He in a trap, lowest ¹Pᵉ state: a lower bound from the local energy, built term by term

Electrons 1 and 2 move around a fixed nucleus of charge 2. Their distances from it are a and b, and from each other u, and ∇ acts on the coordinates of both. A harmonic trap of frequency 0.2 pulls both towards the nucleus. E is the lowest level with orbital angular momentum 1 and even parity whose spatial wave function is symmetric in 1 and 2. In atomic units
  H = −∇²/2 + V, with V = −2/a − 2/b + 1/u + a²/50 + b²/50.
A large variational calculation gives E ≈ 0.06838 (computed). The task is to prove a lower bound without a basis set.

Use Hylleraas's coordinates s = a + b, t = a − b and u. Let p = ab, and let c = (a² + b² − u²)/(2ab) be the cosine of the angle at the nucleus. So V = 1/u − 2s/p + s²/100 + t²/100, and the configurations are |t| ≤ u ≤ s. The Cartesian coordinates x₁, y₁, x₂, y₂ are measured from the nucleus. The lowest state with angular momentum 0 about the z axis is unique and has no nodes beyond those that its symmetry forces, so it is χ times a function of s, t and u that is even in t, where χ = (x₁y₂ − y₁x₂)st. As ∇²χ = 0, ∇²(χf) = χΔf, where Δf = ∇²f + 2∇χ·∇f/χ. Then
  |∇s|² = 2, |∇t|² = 2, |∇u|² = 2, ∇s·∇t = 0, ∇s·∇u = s(1 − c)/u, ∇t·∇u = t(1 + c)/u, Δs = 4/s + 4s/p, Δt = 4/t − 4t/p, Δu = 12/u.

The local energy of φ = χ exp(−S) is
  W = Hφ/φ = V + ΔS/2 − |∇S|²/2.
For any state ψ of this form, integration by parts gives ⟨ψ|H − W|ψ⟩ = ∫|∇ψ − ψ∇φ/φ|²/2 ≥ 0, so E ≥ inf W (Barta's inequality). Here S must be finite inside the region. It may have cusps, but no kink across a surface, which would add a delta function to W. W is concave in the coefficients of S, so optimizing them is a convex problem with one constraint for each configuration, and only a few constraints are active. Adding a multiple of f to S changes W at the rate Δf/2 − ∇S·∇f. It can raise the best bound by at most its coefficient times the sum of these rates, weighted by the active constraints' Lagrange multipliers. Limits are for ε → 0⁺. Where W diverges, the constraint is that its leading coefficient is not negative, and the rates are those of that coefficient. The rates use the printed coefficients. Multipliers and optimized values are only computed. The multipliers add up to 1, apart from those where W diverges, and negligible ones are left out. “Proved” means that W ≥ the bound, with its denominators cleared, was verified rigorously for all configurations by Bernstein subdivision. Proved bounds are rounded down, and the gaps and their percentages come from the bounds and E as printed.

Start with S = αs + βu + γ(a² + b²), for which
  W = 2α/s + (6β + 1)/u + 10γ − β² + 2γa/s + 2γa/t + 2γb/s − 2γb/t + 2(α − 1)s/p + s²/100 + t²/100 − (α + γa + γb)² − (γa − γb)² − βs(1 − c)(α + γa + γb)/u − βt(1 + c)(γa − γb)/u.
With γ = 0.026, β = −0.08 and α = 1, E ≥ −0.035 is proved, which leaves a gap of 0.10 to the computed E.
At the optimum, the active constraints are:
  (1) s = 6.32, t = 0, u = 4.26 (85° apart as seen from the nucleus): multiplier 1
  (2) s = 5 + ε, t = 5, u = 5 (electron 2 at the nucleus, in line on the same side of the nucleus): εW → 4α − 4, multiplier 0.16

Each new term comes from a scan of simple ones, with constants sized from the variational wave function. Every candidate in turn is added, with all the coefficients roughly optimized, and one is picked by how much of the gap it closes, with a penalty for a long Δf. The other candidates shown are sampled afterwards, favouring those that gain, but leaving out any that beat it or nearly tie. Pairs of the candidates shown are tried too, though some may be skipped. A pair is kept only if it looks clearly better than those tried that include the term picked and have no tiny coefficient. The search also tries dropping a term that it added earlier, or changing any constant in it. These tries are reported only when they are adopted.

Round 1. About 110 candidates are tried for a term δf, including these:
  f = t²/(3 + s + u), Δf = 12/(3 + s + u) − 8t²/(p(3 + s + u)) − 4t²/(s(3 + s + u)²) − 4t²(4 + c)/(u(3 + s + u)²) − 4st²/(p(3 + s + u)²) + 4st²(1 − c)/(u(3 + s + u)³) + 8t²/(3 + s + u)³.
  f = t²/(s + u), Δf = 4(3s³u − 5s²t² − 9st²u + t⁴)/(su(s + u)(s² − t²)).
  f = t²/s, Δf = 12/s − 12t²/(sp).
  f = s²/(5 + s), Δf = 12/(5 + s) + 8s²/(p(5 + s)) − 12s/(5 + s)² − 4s³/(p(5 + s)²) + 4s²/(5 + s)³.
With all the coefficients optimized again:
  f | rates at (1), (2) | weighted sum | best δ | bound
  t²/(3 + s + u) | 0.44, −3.7 | −0.15 | no gain (meaning under about 1% of what is left to gain)
  t²/(s + u) | 0.57, −5 | −0.23 | −0.17 | 0.003
  t²/s | 0.95, −12 | −0.97 | −0.077 | 0.023
  s²/(5 + s) | −0.479, 3 | 0.001 | no gain
Keep t²/s, so that S = αs + βu + γ(a² + b²) + δt²/s.
With δ = −0.077, γ = 0.058, β = −0.06 and α = 0.783, E ≥ 0.022 is proved, which leaves a gap of 0.046.
At the optimum, the active constraints are:
  (1) s = 6.7, t = 0, u = 5.3 (105° apart as seen from the nucleus): multiplier 0.77
  (2) s = 4.76, t = 3.49, u = 3.49 (in line on the same side of the nucleus): multiplier 0.23
  (3) s = ε, t = 0, u = ε (both at the nucleus, in line on opposite sides of the nucleus): εW → 10α + 6β + 6δ − 7, multiplier 0.016
Constraint (2) lies on u = t, where
  W = 2(α + 3δ)/s + γ(s + t)/s + γ(s − t)/s + (6β + 1)/t + γ(s + t)/t − γ(s − t)/t + 10γ + s²/100 + t²/100 + 8(α − 1)s/(s² − t²) − 24δt²/(s(s² − t²)) − (α + 0.5γ(s + t) + 0.5γ(s − t) − δt²/s²)² − (β + 0.5γ(s + t) − 0.5γ(s − t) + 2δt/s)².

Round 2. About 100 candidates are tried for a term ηf, including these:
  f = a²/(3 + a) + b²/(3 + b).
  f = ln(20 + t²), Δf = 12/(20 + t²) − 8t²/(p(20 + t²)) − 8t²/(20 + t²)².
  f = ln(3 + a) + ln(3 + b), Δf = 4/(a(3 + a)) + 2/(s(3 + a)) + 2/(t(3 + a)) − 1/(3 + a)² + 4/(b(3 + b)) + 2/(s(3 + b)) − 2/(t(3 + b)) − 1/(3 + b)².
  f = st²/(s² + t²), Δf = 4(3s² − t²)(s² + 2st − t²)(s² − 2st − t²)/(s(s² + t²)²(s² − t²)).
  f = u³/s², Δf = 12u(3 + c)/s² + 4u³/s⁴ − 8u³/(s²p).
  f = st²/(50 + s² + t²), Δf = 12s/(50 + s² + t²) + 4t²/(s(50 + s² + t²)) − 4st²/(p(50 + s² + t²)) − 48st²/(50 + s² + t²)² − 8s³t²/(p(50 + s² + t²)²) + 8st⁴/(p(50 + s² + t²)²) + 16s³t²/(50 + s² + t²)³ + 16st⁴/(50 + s² + t²)³.
  f = t²/(2 + s)³, Δf = 12/(2 + s)³ − 8t²/(p(2 + s)³) − 12t²/(s(2 + s)⁴) − 12st²/(p(2 + s)⁴) + 24t²/(2 + s)⁵.
With all the coefficients optimized again:
  f | rates at (1), (2), (3) | weighted sum | best η | bound
  a²/(3 + a) + b²/(3 + b) | −0.45, 0.73, 0 | −0.18 | −0.21 | 0.043
  ln(20 + t²) | 0.3, −0.45, 0 | 0.13 | 0.16 | 0.036
  ln(3 + a) + ln(3 + b) | −0.17, 0.48, 3.3 | 0.032 | 1.0 | 0.044
  st²/(s² + t²) | 0.90, −1.6, 6 | 0.42 | 0.060 | 0.037
  u³/s² | −0.12, 2.6, −2 | 0.47 | 0.0072 | 0.026
  st²/(50 + s² + t²) | 0.42, −0.59, 0 | 0.19 | 0.12 | 0.034
  t²/(2 + s)³ | 0.0091, −0.064, 0 | −0.0077 | −0.36 | 0.025
Keep ln(3 + a) + ln(3 + b), so that S = αs + βu + γ(a² + b²) + δt²/s + η(ln(3 + a) + ln(3 + b)).
With η = 1, δ = −0.09, γ = 0.082, β = −0.05 and α = 0.47, E ≥ 0.043 is proved, which leaves a gap of 0.025.
At the optimum, the active constraints are:
  (1) s = 6.2, t = 0, u = 6.2 (in line on opposite sides of the nucleus): multiplier 0.46
  (2) s = 6.29, t = 4.23, u = 4.23 (in line on the same side of the nucleus): multiplier 0.45
  (3) s = 2.7, t = 0, u = 2.7 (in line on opposite sides of the nucleus): multiplier 0.09

Round 3. About 90 candidates are tried for a term ζf, including these:
  f = st²/(100 + s² + t²), Δf = 12s/(100 + s² + t²) + 4t²/(s(100 + s² + t²)) − 4st²/(p(100 + s² + t²)) − 48st²/(100 + s² + t²)² − 8s³t²/(p(100 + s² + t²)²) + 8st⁴/(p(100 + s² + t²)²) + 16s³t²/(100 + s² + t²)³ + 16st⁴/(100 + s² + t²)³.
  f = u²/(10 + u), Δf = 28/(10 + u) − 20u/(10 + u)² + 4u²/(10 + u)³.
  f = su²/(20 + s² + t²).
  f = su, Δf = 2s(7 − c)/u + 4u/s + 4su/p.
  f = t²u/s², Δf = 4t²(3 + 2c)/(s²u) + 12u/s² + 4t²u/s⁴ − 16t²u/(s²p).
With all the coefficients optimized again:
  f | rates at (1), (2), (3) | weighted sum | best ζ | bound
  st²/(100 + s² + t²) | 0.27, −0.36, 0.15 | −0.024 | −0.033 | 0.0442
  u²/(10 + u) | −0.706, 0.674, 0.280 | 0.0037 | no gain
  su²/(20 + s² + t²) | −1.9, 1.0, 0.62 | −0.37 | −0.029 | 0.0471
  su | −9.1, 8.4, 8.6 | 0.37 | no gain
  t²u/s² | 0.97, 0.15, 2.2 | 0.71 | 0.033 | 0.0559
Keep t²u/s², so that S = αs + βu + γ(a² + b²) + δt²/s + η(ln(3 + a) + ln(3 + b)) + ζt²u/s².
With ζ = 0.03, η = 1.3, δ = −0.108, γ = 0.086, β = −0.063 and α = 0.398, E ≥ 0.0553 is proved, which leaves a gap of 0.013.
At the optimum, the active constraints are:
  (1) s = 6.23, t = 3.13, u = 4.31 (67° apart as seen from the nucleus): multiplier 0.57
  (2) s = 4.2, t = 2.27, u = 4.2 (in line on opposite sides of the nucleus): multiplier 0.29
  (3) s = 8.4, t = 0, u = 5.1 (75° apart as seen from the nucleus): multiplier 0.14

Round 4. About 80 candidates are tried for a term κf, including these:
  f = t²u/s, Δf = 2t²(7 + 3c)/(su) + 12u/s − 12t²u/(sp).
  f = ln(5 + s − u), Δf = 4/(s(5 + s − u)) − 12/(u(5 + s − u)) + 4s/(p(5 + s − u)) − 4/(5 + s − u)² + 2s(1 − c)/(u(5 + s − u)²).
  f = ln(50 + u²), Δf = 28/(50 + u²) − 8u²/(50 + u²)².
  f = st²/(s² + t²).
  f = ln(10 + u), Δf = 12/(u(10 + u)) − 2/(10 + u)².
  f = t⁴/s³, Δf = 40t²/s³ + 12t⁴/s⁵ − 28t⁴/(s³p).
  f = su.
With all the coefficients optimized again:
  f | rates at (1), (2), (3) | weighted sum | best κ | bound
  t²u/s | 1.6, −3.2, 3.6 | 0.49 | no gain
  ln(5 + s − u) | −0.113, 0.348, −0.139 | 0.017 | 0.12 | 0.0566
  ln(50 + u²) | 0.057, −0.054, −0.029 | 0.013 | 0.38 | 0.0592
  st²/(s² + t²) | −0.18, −0.55, 0.71 | −0.16 | −0.0080 | 0.0570
  ln(10 + u) | 0.019, −0.043, −0.023 | −0.0049 | −1.1 | 0.0597
  t⁴/s³ | 0.45, 0.35, 0 | 0.36 | 0.0054 | 0.0576
  su | 1.9, 4.7, −7.9 | 1.3 | 0.0031 | 0.0581
Keep ln(10 + u), so that S = αs + βu + γ(a² + b²) + δt²/s + η(ln(3 + a) + ln(3 + b)) + ζt²u/s² + κ ln(10 + u).
With κ = −1.1, ζ = 0.04, η = 1.4, δ = −0.117, γ = 0.0863, β = 0.0087 and α = 0.379, E ≥ 0.0595 is proved, which leaves a gap of 0.0089.
At the optimum, the active constraints are:
  (1) s = 4.87, t = 2.67, u = 4.87 (in line on opposite sides of the nucleus): multiplier 0.47
  (2) s = 6.6, t = 3.4, u = 3.4 (in line on the same side of the nucleus): multiplier 0.32
  (3) s = 8.3, t = 0, u = 6 (93° apart as seen from the nucleus): multiplier 0.18
  (4) s = 3.1, t = 0, u = 2.6 (114° apart as seen from the nucleus): multiplier 0.03

Round 5. About 80 candidates are tried for a term νf, including these:
  f = u/(20 + s)², Δf = 12/(u(20 + s)²) − 4s(1 − c)/(u(20 + s)³) − 8u/(s(20 + s)³) − 8su/(p(20 + s)³) + 12u/(20 + s)⁴.
  f = t⁴/(2 + s)³, Δf = 40t²/(2 + s)³ − 16t⁴/(p(2 + s)³) − 12t⁴/(s(2 + s)⁴) − 12st⁴/(p(2 + s)⁴) + 24t⁴/(2 + s)⁵.
  f = t²u/s.
  f = t²/(2 + u), Δf = 12/(2 + u) − 8t²/(p(2 + u)) − 4t²(4 + c)/(u(2 + u)²) + 4t²/(2 + u)³.
  f = t²/(20 + u²), Δf = 12/(20 + u²) − 8t²/(p(20 + u²)) − 4t²(9 + 2c)/(20 + u²)² + 16t²u²/(20 + u²)³.
  f = u²/s, Δf = 4(6 + c)/s − 4u²/(sp).
With all the coefficients optimized again:
  f | rates at (1), (2), (3), (4) | weighted sum | best ν | bound
  u/(20 + s)² | −0.00197, 0.00251, −0.000320, 0.000791 | −0.00016 | −12 | 0.0609
  t⁴/(2 + s)³ | 0.093, 0.19, 0, 0 | 0.10 | 0.0065 | 0.0602
  t²u/s | −4.0, 5.3, 4.3, 5.0 | 0.74 | no gain
  t²/(2 + u) | −0.080, −1.1, 0.75, 1.3 | −0.22 | −0.023 | 0.0615
  t²/(20 + u²) | −0.00035, −0.23, 0.11, 0.22 | −0.047 | −0.17 | 0.0626
  u²/s | −2.4, 2.2, −0.29, 0.62 | −0.46 | −0.0049 | 0.0609
Keep t²/(20 + u²), so that S = αs + βu + γ(a² + b²) + δt²/s + η(ln(3 + a) + ln(3 + b)) + ζt²u/s² + κ ln(10 + u) + νt²/(20 + u²).
With ν = −0.17, κ = −1.4, ζ = 0.013, η = 1.4, δ = −0.07, γ = 0.0867, β = 0.0285 and α = 0.3759, E ≥ 0.0623 is proved, which leaves a gap of 0.0061.
At the optimum, the active constraints are:
  (1) s = 5, t = 2.44, u = 3.72 (80° apart as seen from the nucleus): multiplier 0.58
  (2) s = 8.7, t = 0, u = 5.3 (75° apart as seen from the nucleus): multiplier 0.18
  (3) s = 5.99, t = 3.77, u = 5.99 (in line on opposite sides of the nucleus): multiplier 0.18
  (4) s = 4.3, t = 2.4, u = 2.4 (in line on the same side of the nucleus): multiplier 0.03
  (5) s = 10, t = 0, u = 10 (in line on opposite sides of the nucleus): multiplier 0.03

Round 6. About 70 candidates are tried for a term τf, including these:
  f = t⁴/s³.
  f = t²u/(5 + s)³, Δf = 4t²(4 + c)/(u(5 + s)³) + 12u/(5 + s)³ − 8t²u/(p(5 + s)³) + 6st²(c − 1)/(u(5 + s)⁴) − 12t²u/(s(5 + s)⁴) − 12st²u/(p(5 + s)⁴) + 24t²u/(5 + s)⁵.
  f = t⁴/(2 + s)³.
  f = u³/(20 + s)², Δf = 48u/(20 + s)² − 12su(1 − c)/(20 + s)³ − 8u³/(s(20 + s)³) − 8su³/(p(20 + s)³) + 12u³/(20 + s)⁴.
  f = ln(3 + a²) + ln(3 + b²), Δf = 10/(3 + a²) + 4a/(s(3 + a²)) + 4a/(t(3 + a²)) − 4a²/(3 + a²)² + 10/(3 + b²) + 4b/(s(3 + b²)) − 4b/(t(3 + b²)) − 4b²/(3 + b²)².
  f = s², Δf = 12 + 8s²/p.
  f = u³/(20 + s)³, Δf = 48u/(20 + s)³ − 18su(1 − c)/(20 + s)⁴ − 12u³/(s(20 + s)⁴) − 12su³/(p(20 + s)⁴) + 24u³/(20 + s)⁵.
With all the coefficients optimized again:
  f | rates at (1), (2), (3), (4), (5) | weighted sum | best τ | bound
  t⁴/s³ | 0.50, 0, −0.19, 0.41, 0 | 0.27 | 0.0035 | 0.0630
  t²u/(5 + s)³ | 0.0068, 0.012, −0.049, 0.024, 0.018 | −0.0015 | no gain
  t⁴/(2 + s)³ | 0.17, 0, −0.12, 0.12, 0 | 0.081 | no gain
  u³/(20 + s)² | 0.060, 0.013, −0.18, 0.098, −0.56 | −0.0091 | −0.038 | 0.0626
  ln(3 + a²) + ln(3 + b²) | 0.24, −0.69, 0.29, 0.61, −0.74 | 0.063 | 0.052 | 0.0640
  s² | 5.93, −22.6, 5.49, 11.1, −33.1 | −0.30 | no gain
  u³/(20 + s)³ | 0.0022, 0.00066, −0.0072, 0.0040, −0.017 | −0.00029 | −1.0 | 0.0627
Keep ln(3 + a²) + ln(3 + b²), so that S = αs + βu + γ(a² + b²) + δt²/s + η(ln(3 + a) + ln(3 + b)) + ζt²u/s² + κ ln(10 + u) + νt²/(20 + u²) + τ(ln(3 + a²) + ln(3 + b²)).
With τ = 0.05, ν = −0.07, κ = −1.2, ζ = 0.023, η = 1.56, δ = −0.092, γ = 0.0913, β = 0.0164 and α = 0.296, E ≥ 0.0638 is proved, which leaves a gap of 0.0046.

In all, S = 0.296s + 0.0164u + 0.0913(a² + b²) − 0.092t²/s + 1.56(ln(3 + a) + ln(3 + b)) + 0.023t²u/s² − 1.2 ln(10 + u) − 0.07t²/(20 + u²) + 0.05(ln(3 + a²) + ln(3 + b²))
gives E ≥ 0.0638. The gap is 4.4% of the first one. Optimized, all the terms give 0.0640, and leaving out one that was added earlier would give:
  without t²/s: 0.0569
  without ln(3 + a) + ln(3 + b): 0.046
  without t²u/s²: 0.0623
  without ln(10 + u): 0.0587
  without t²/(20 + u²): 0.0617